A ladder of bounds on the lowest ¹Σ⁺, ³Σ⁺ and ³Π levels of Li₂H₂⁶⁺ (line, R = 2 bohr)

Two electrons move in the continuum around fixed nuclei: Li(1), Li(2), H(1) and H(2) lie on a line in that order, with spacing R, where R = 2. In atomic units Ĥ = h₁ + h₂ + 1/r₁₂, with h = −∇²/2 − 3/r_Li(1) − 3/r_Li(2) − 1/r_H(1) − 1/r_H(2). Energies omit the nuclear repulsion, 1/2 + 3/2 + 9/2 + 2·3/4 + 3/6 = 8.5. The point group is C∞v, of whose rotations about the z axis only multiples of 45° are used to sort the states. In each of the sectors ¹Σ⁺ (totally symmetric), ³Σ⁺ and ³Π (transforming like x), the levels are E₀ ≤ E₁ ≤ …, with each multiplet counted once. Enclose E₀.

Bounds are rounded outwards (lower ones and ρ down, upper ones up). Percentage gaps come from the printed numbers.

The simplest bound unites the centres. With the hydrogen-like g_A = −∇²/2 − 8/r_A, h = (3/8)g_Li(1) + (3/8)g_Li(2) + (1/8)g_H(1) + (1/8)g_H(2), so dropping the repulsion and filling each g's shells gives at least −64 for singlets (1s²) and −40 for triplets (1s 2s). The states of h below −1.94 are counted by the eigenvalues above 1 of its Birman–Schwinger kernel. Expanding that in 1540 Sturmians, with a bound on the rest, shows that eigenvalue number 16 is at most 0.976, so there are only 15: 7×σ + 3×π + δ. Gaussian orbitals |i⟩ approximate those, and 5×σ + 2×π more allow for correlation. Bounds on their residuals prove h ≥ Σ eᵢ|i⟩⟨i| − 1.94(1 − P), where P projects on all 24. These are the main ones used below, with their radius about the centre of charge, their mean inverse distance from each kind of centre (which shows where they sit) and their e:

orbital | √⟨r²⟩ | ⟨1/r_Li(1)⟩ | ⟨1/r_Li(2)⟩ | ⟨1/r_H(1)⟩ | ⟨1/r_H(2)⟩ | e
1σ | 0.749 | 0.65 | 2.82 | 0.48 | 0.24 | −6.784
2σ | 1.98 | 2.84 | 0.70 | 0.27 | 0.17 | −6.411
3σ | 1.59 | 0.72 | 0.85 | 0.63 | 0.27 | −3.440
1π | 1.68 | 0.60 | 0.78 | 0.37 | 0.22 | −3.230
4σ | 1.9 | 0.51 | 0.85 | 0.78 | 0.32 | −3.179
2π | 2.2 | 0.69 | 0.60 | 0.37 | 0.21 | −2.620

¹Σ⁺ has 12·13/2 (σ⊗σ) + 5·6/2 (π⊗π) + 1·2/2 (δ⊗δ) = 94 configurations. ³Σ⁺ has 12·11/2 (σ⊗σ) + 5·4/2 (π⊗π) = 76 configurations. ³Π has 12·5 (σ⊗π) + 5·1 (π⊗δ) = 65 configurations. Without repulsion a configuration has its bare energy, the sum of its e. A state with an electron outside P is only known to lie above −6.784 − 1.94 = −8.724, a ceiling on every bound from these orbitals. Bazley's projection restores part of the repulsion: by Cauchy–Schwarz, 1/r₁₂ is at least the operator that is (Q r₁₂ Q)⁻¹ on a set Q of configurations and 0 elsewhere, so that replacement lowers every level.

Alone in Q, a configuration is lifted by 1/⟨r₁₂⟩, which is less than its true ⟨1/r₁₂⟩, while the others stay at their bare energies. The lowest few are:

sector | configuration | bare | ⟨r₁₂⟩ | bare + 1/⟨r₁₂⟩ | ⟨1/r₁₂⟩
¹Σ⁺ | (1σ)² | −6.784 − 6.784 = −13.568 | 0.8812 | −12.43 | 1.70
¹Σ⁺ | 1σ 2σ | −6.784 − 6.411 = −13.195 | 1.720 | −12.61 | 0.856
¹Σ⁺ | (2σ)² | −6.411 − 6.411 = −12.822 | 0.9051 | −11.72 | 1.71
¹Σ⁺ | 1σ 3σ | −6.784 − 3.440 = −10.224 | 1.539 | −9.57 | 0.883
³Σ⁺ | 1σ 2σ | −6.784 − 6.411 = −13.195 | 2.047 | −12.71 | 0.518
³Σ⁺ | 1σ 3σ | −6.784 − 3.440 = −10.224 | 1.639 | −9.61 | 0.732
³Σ⁺ | 1σ 4σ | −6.784 − 3.179 = −9.963 | 1.939 | −9.45 | 0.609
³Σ⁺ | 2σ 3σ | −6.411 − 3.440 = −9.851 | 2.229 | −9.40 | 0.598
³Π | 1σ 1π | −6.784 − 3.230 = −10.014 | 1.703 | −9.43 | 0.698
³Π | 2σ 1π | −6.411 − 3.230 = −9.641 | 1.991 | −9.14 | 0.590
³Π | 1σ 2π | −6.784 − 2.620 = −9.404 | 2.104 | −8.93 | 0.568
³Π | 2σ 2π | −6.411 − 2.620 = −9.031 | 2.119 | −8.56 | 0.613

With Q made of all configurations of the lowest orbitals (28 s in all), each sector's first two levels are bounded as follows:

orbitals | size of Q in ¹Σ⁺ | E₀ ≥ | E₁ ≥ | size of Q in ³Σ⁺ | E₀ ≥ | E₁ ≥ | size of Q in ³Π | E₀ ≥ | E₁ ≥
1 | 1 | −13.195 | −12.822 | 0 | −13.195 | −10.224 | 0 | −10.014 | −9.641
2 | 3 | −12.744 | −12.119 | 1 | −12.707 | −10.224 | 0 | −10.014 | −9.641
3 | 6 | −12.737 | −12.113 | 3 | −12.699 | −9.963 | 0 | −10.014 | −9.641
5 | 7 | −12.736 | −12.110 | 3 | −12.699 | −9.963 | 3 | −9.428 | −9.404
8 | 13 | −12.736 | −12.064 | 7 | −12.697 | −9.624 | 8 | −9.421 | −9.135
15 | 35 | −12.730 | −12.052 | 24 | −12.692 | −9.613 | 24 | −9.407 | −9.128
19 | 56 | −12.724 | −11.973 | 42 | −12.689 | −9.593 | 40 | −9.395 | −9.121
24 | 94 | −12.718 | −11.926 | 76 | −12.684 | −9.589 | 65 | −9.387 | −9.116

For a normalized ψ of K symmetrized correlated Gaussians, λ = ⟨Ĥ⟩ is an upper bound and r = (Ĥ − λ)ψ is the residual. If λ < ρ ≤ E₁, then (Ĥ − E₀)(Ĥ − ρ) ≥ 0, which gives Temple's E₀ ≥ λ − ‖r‖²/(ρ − λ). Even with half its kinetic energy, h is certified to stay above −13.9. So with T the electrons' kinetic energy and any s > 0, Ĥ + c ≥ (T + s)/2 for c = 27.8 + s/2. Dividing the product by Ĥ + c discounts the residual's short wavelengths, and gives the weighted bound E₀ ≥ λ − μ(ρ + c)/(ρ − λ) for a certified μ ≥ 2⟨r|(T + s)⁻¹|r⟩. Both norms are rounded up far enough to cover the rounding of λ.

¹Σ⁺ has ρ = −11.926, s = 5 and c = 30.3:

K | λ | ‖r‖² | μ | Temple's bound | weighted bound | seconds
4 | −12.487 | 40.2 | 0.382 | −84.2 | −24.999 | 0.2
8 | −12.654 | 22.8 | 0.0683 | −44.0 | −14.378 | 0.4
16 | −12.693 | 13.7 | 0.0200 | −30.6 | −13.173 | 0.8
32 | −12.7017 | 7.53 | 0.00342 | −22.41 | −12.7828 | 1.6
64 | −12.70313 | 2.74 | 0.000333 | −16.23 | −12.71101 | 5.1
128 | −12.703259 | 1.02 | 2.62×10⁻⁵ | −14.02 | −12.703879 | 15
256 | −12.7032684 | 0.434 | 2.96×10⁻⁶ | −13.262 | −12.7033384 | 56

In the last row ρ − λ = 0.7772684, so the weighted bound subtracts 2.96×10⁻⁶·18.374/0.7772684 ≤ 0.0000700.

³Σ⁺ has ρ = −9.589, s = 10 and c = 32.8:

K | λ | ‖r‖² | μ | Temple's bound | weighted bound | seconds
4 | −12.478 | 40.3 | 0.346 | −26.5 | −15.258 | 0.2
8 | −12.641 | 22.5 | 0.0569 | −20.02 | −13.074 | 0.4
16 | −12.6682 | 9.56 | 0.00788 | −15.78 | −12.7276 | 1
32 | −12.67175 | 5.17 | 0.00115 | −14.35 | −12.68041 | 2.1
64 | −12.672224 | 2.09 | 0.000110 | −13.351 | −12.673053 | 5.8
128 | −12.6722674 | 0.785 | 8.59×10⁻⁶ | −12.927 | −12.6723321 | 18
256 | −12.67227032 | 0.396 | 1.16×10⁻⁶ | −12.801 | −12.67227906 | 63

In the last row ρ − λ = 3.08327032, so the weighted bound subtracts 1.16×10⁻⁶·23.211/3.08327032 ≤ 0.00000874.

³Π has ρ = −9.116, s = 10 and c = 32.8 (its Gaussians also reach ³Φ, which Bazley's bound puts above −8.724):

K | λ | ‖r‖² | μ | Temple's bound | weighted bound | seconds
4 | −9.232 | 16.4 | 0.105 | −150.7 | −30.671 | 0.4
8 | −9.309 | 11.4 | 0.0565 | −68.4 | −16.243 | 0.7
16 | −9.351 | 8.38 | 0.0212 | −45.1 | −11.488 | 1.6
32 | −9.364 | 4.58 | 0.00494 | −27.9 | −9.836 | 3.9
64 | −9.3665 | 2.12 | 0.000906 | −17.83 | −9.4522 | 9.8
128 | −9.3669 | 0.847 | 0.000169 | −12.75 | −9.3829 | 29
256 | −9.36704 | 0.470 | 3.68×10⁻⁵ | −11.24 | −9.37052 | 96

In the last row ρ − λ = 0.25104, so the weighted bound subtracts 3.68×10⁻⁵·23.684/0.25104 ≤ 0.00348.

Here are the lower bounds together. In brackets is each one's gap to the best upper bound, relative to the ionization energy (the ion's ground energy, from a separate trial function, less this level's upper bound: −6.778 + 12.703 = 5.925 for ¹Σ⁺, −6.778 + 12.672 = 5.894 for ³Σ⁺, −6.778 + 9.367 = 2.589 for ³Π).

method | ¹Σ⁺ | ³Σ⁺ | ³Π
united centres | −64 (866%) | −40 (464%) | −40 (1183%)
bare | −13.568 (15%) | −13.195 (8.9%) | −10.014 (25%)
Bazley, one configuration | −13.195 (8.3%) | −12.707 (0.59%) | −9.641 (11%)
Bazley, 24 orbitals | −12.718 (0.25%) | −12.684 (0.20%) | −9.387 (0.77%)
Temple | −13.262 (9.4%) | −12.801 (2.2%) | −11.24 (72%)
weighted | −12.7033384 (0.0012%) | −12.67227906 (0.00015%) | −9.37052 (0.13%)
E₀ ∈ | [−12.7033384, −12.7032684] | [−12.67227906, −12.67227032] | [−9.37052, −9.36704]

³Σ⁺ − ¹Σ⁺ is in [0.03098934, 0.03106808], and the first row whose bound on ³Σ⁺ proves that order is "Bazley, 24 orbitals". ³Π − ¹Σ⁺ is in [3.3327484, 3.3362984], and the first row whose bound on ³Π proves that order is "bare". Adding 8.5 for the centres puts ¹Σ⁺ above −4.204, at least 4.796 above separated ground-state Li²⁺ + Li²⁺ + H⁺ + H⁺ (−9/2 − 9/2 = −9). Adding 8.5 for the centres puts ³Σ⁺ above −4.173, at least 4.827 above separated ground-state Li²⁺ + Li²⁺ + H⁺ + H⁺. The lowest triplet is ³Σ⁺, as the same methods give ³Π ≥ −9.37052 and at least −8.724 in every other sector. The last trial functions have these means, which are not bounds (Σ runs over the electrons, and equivalent centres are averaged):

state | kinetic energy | r₁₂ | 1/r₁₂ | Σ1/r_Li(1) | Σ1/r_Li(2) | Σ1/r_H(1) | Σ1/r_H(2)
¹Σ⁺ | 8.757 | 2.03 | 0.542 | 3.429 | 3.515 | 0.753 | 0.418
³Σ⁺ | 9.023 | 2.07 | 0.509 | 3.499 | 3.514 | 0.751 | 0.417
³Π | 5.522 | 1.99 | 0.585 | 1.444 | 3.300 | 0.801 | 0.442